A quantum dot of 19 unit cubes in two layers

Layer 1:
A B C ·
D E F G
H I J ·

Layer 2:
· K L ·
M N O P
Q R S ·

Layers are stacked along z, with x to the right and y up the page. Bound the lowest eigenvalue λ of the continuum −∇² in the union of A to S, with ψ = 0 on its surface. Is the seven-point finite-difference eigenvalue a bound here?

Bounds are rounded outwards (lower ones down, upper ones up). Gaps come from the printed bounds.

Enlarging the dot lowers λ, so the enclosing 4×3×2 box gives λ ≥ π²(1/16 + 1/9 + 1/4) ≥ 4.180. The ball of the same volume 19, with a radius just under 1.6554, lies lower too (Faber–Krahn), so λ ≥ π²/1.6554² ≥ 3.601. Along a wall-to-wall chord of length ℓ, the kinetic energy is at least π²/ℓ² per unit probability. Summed over the axis-parallel chords through a point, 1/ℓ² is 1/16 + 1/9 + 1/4 = 61/144 in D, E, F, N and O; 1/9 + 1/9 + 1/4 = 17/36 in B, C, H, I, J, R and S; 1/16 + 1/4 + 1/4 = 9/16 in M; 1/9 + 1/4 + 1/4 = 11/18 in K, L and Q; 1/9 + 1/9 + 1 = 11/9 in A; 1/16 + 1/4 + 1 = 21/16 in G and P. So λ ≥ 61π²/144 ≥ 4.180.

A plane section, which costs at least its own lowest level (certified separately), can replace two of the chords. Each cube then pays for its section and for the chord normal to it.

normal | sections and their lower bounds | a cheapest cube | λ ≥
x | BEIKNR, CFJLOS 3.56; ADHMQ 4.69; GP 12.33 | E: 3.56 + π²/16 | 4.17
y | DEFGMNOP 3.08; HIJQRS 3.56; ABCKL 4.69 | D: 3.08 + π²/9 | 4.17
z | ABCDEFGHIJ 2.10; KLMNOPQRS 2.57 | B: 2.10 + π²/4 | 4.56

The inscribed 2×3×2 box BCEFIJKLNORS gives λ ≤ 11π²/18 ≤ 6.032. A better trial state mixes the normalized ground states of four boxes, each extended by zero: u₁ on BCEFIJKLNORS (2×3×2, level 6.032), u₂ on DEFHIJMNOQRS (3×2×2, level 6.032), u₃ on ABCDEFHIJ (3×3×1, level 12.07) and u₄ on DEFGMNOP (4×1×2, level 12.96). Where they overlap, (∫uᵢuⱼ, ∫∇uᵢ·∇uⱼ) is (0.656, 3.06) for u₁u₂; (0.486, 2.27) for u₁u₃ and u₂u₃; (0.607, 2.55) for u₁u₄; (0.534, 2.97) for u₂u₄; (0.383, 1.61) for u₃u₄. These are rounded to the safe side, and ψ = 10u₁ + 9u₂ + u₃ + u₄ has ∫ψ² ≥ 342.066 and ∫|∇ψ|² ≤ 1861.562, so λ ≤ 5.443.

Hersch's method gives each shared face its own number p, and adds p∫ψ² over that face to the energy on one side and −p∫ψ² on the other, which changes nothing in total. Each cube then separates into intervals with these Robin coefficients at their ends (∞ at walls), and λ is at least the lowest cube's level. The table gives each interval's two coefficients and its ground state, with rounded constants and coordinates measured within the cube, and adds up the exact levels, each rounded down.

cube | x ends: ground state | y | z | level ≥
A | (∞, −1.8): sinh(1.68x) | (−1.6, ∞): sinh(1.43(1−y)) | (∞, ∞): sin(πz) | −2.82 − 2.04 + 9.86 = 5.00
B | (1.8, 0.2): sin(1.17x + 0.57) | (−0.8, ∞): sin(0.759(1−y)) | (∞, 0.2): sin(1.69z) | 1.35 + 0.57 + 2.85 = 4.77
C | (−0.2, ∞): sin(1.43(1−x)) | (−0.9, ∞): sin(0.542(1−y)) | (∞, 0): sin(πz/2) | 2.05 + 0.29 + 2.46 = 4.80
D | (∞, −0.9): sin(0.542x) | (0.4, 1.6): cos(1.23y − 0.31) | (∞, 0.3): sin(1.74z) | 0.29 + 1.51 + 3.03 = 4.83
E | (0.9, 0.3): cos(1.01x − 0.73) | (0.4, 0.8): cos(1.03y − 0.37) | (∞, 0.1): sin(1.63z) | 1.02 + 1.06 + 2.66 = 4.74
F | (−0.3, 2.7): sin(0.927(1−x) + 0.33) | (0.8, 0.9): cos(1.22y − 0.58) | (∞, 0): sin(πz/2) | 0.85 + 1.48 + 2.46 = 4.79
G | (−2.7, ∞): sinh(2.67(1−x)) | (∞, ∞): sin(πy) | (∞, −0.1): sin(1.50z) | −7.16 + 9.86 + 2.26 = 4.96
H | (∞, −0.7): sin(0.921x) | (∞, −0.4): sin(1.26y) | (∞, 0): sin(πz/2) | 0.84 + 1.59 + 2.46 = 4.89
I | (0.7, 0.3): cos(0.945x − 0.64) | (∞, −0.4): sin(1.26y) | (∞, −0.1): sin(1.50z) | 0.89 + 1.59 + 2.26 = 4.74
J | (−0.3, ∞): sin(1.35(1−x)) | (∞, −0.8): sin(0.759y) | (∞, 0): sin(πz/2) | 1.82 + 0.57 + 2.46 = 4.85
K | (∞, 0.3): sin(1.74x) | (−1.1, ∞): sinh(0.553(1−y)) | (−0.2, ∞): sin(1.43(1−z)) | 3.03 − 0.31 + 2.05 = 4.77
L | (−0.3, ∞): sin(1.35(1−x)) | (−0.8, ∞): sin(0.759(1−y)) | (0, ∞): cos(πz/2) | 1.82 + 0.57 + 2.46 = 4.85
M | (∞, −1.1): sinh(0.553x) | (0.5, ∞): sin(1.84(1−y)) | (−0.3, ∞): sin(1.35(1−z)) | −0.31 + 3.37 + 1.82 = 4.88
N | (1.1, 0.3): cos(1.07x − 0.80) | (0.5, 1.1): cos(1.16y − 0.41) | (−0.1, ∞): sin(1.50(1−z)) | 1.14 + 1.35 + 2.26 = 4.75
O | (−0.3, 2.8): sin(0.938(1−x) + 0.32) | (0.8, 0.8): cos(1.19y − 0.59) | (0, ∞): cos(πz/2) | 0.87 + 1.40 + 2.46 = 4.73
P | (−2.8, ∞): sinh(2.78(1−x)) | (∞, ∞): sin(πy) | (0.1, ∞): sin(1.63(1−z)) | −7.72 + 9.86 + 2.66 = 4.80
Q | (∞, −0.6): sin(1.05x) | (∞, −0.5): sin(1.17y) | (0, ∞): cos(πz/2) | 1.10 + 1.35 + 2.46 = 4.91
R | (0.6, 0.3): cos(0.905x − 0.59) | (∞, −0.5): sin(1.17y) | (0.1, ∞): sin(1.63(1−z)) | 0.81 + 1.35 + 2.66 = 4.82
S | (−0.3, ∞): sin(1.35(1−x)) | (∞, −0.8): sin(0.759y) | (0, ∞): cos(πz/2) | 1.82 + 0.57 + 2.46 = 4.85

Hence λ ≥ 4.73, set by O, which beats the planes' 4.56. Subdividing tightens this. Each row below uses the optimal p on its grid for the lower bound, and Rayleigh–Ritz with piecewise triquadratic functions for the upper one. Graded parts grow as 1:3:5 from both ends.

parts per side | numbers p | functions | lower | upper | gap/upper | time
1 | 33 | 73 | 4.80 | 5.03 | 4.6% | 10 ms
2 equal | 360 | 867 | 4.85 | 4.98 | 2.6% | 80 ms
4 equal | 3264 | 8263 | 4.900 | 4.960 | 1.2% | 1.6 s
4 graded | 3264 | 8263 | 4.915 | 4.956 | 0.83% | 1.6 s
6 graded | 11448 | 29483 | 4.932 | 4.953 | 0.42% | 15 s

On a box, the seven-point Laplacian always underestimates λ. On this region it gives, in floating point:

spacing | inner points | eigenvalue | verdict
1/2 | 73 | 4.942 | inside the enclosure
1/3 | 323 | 4.978 | too high
1/4 | 867 | 4.981 | too high
1/6 | 3293 | 4.976 | too high
1/8 | 8263 | 4.971 | too high

So it is not a lower bound here.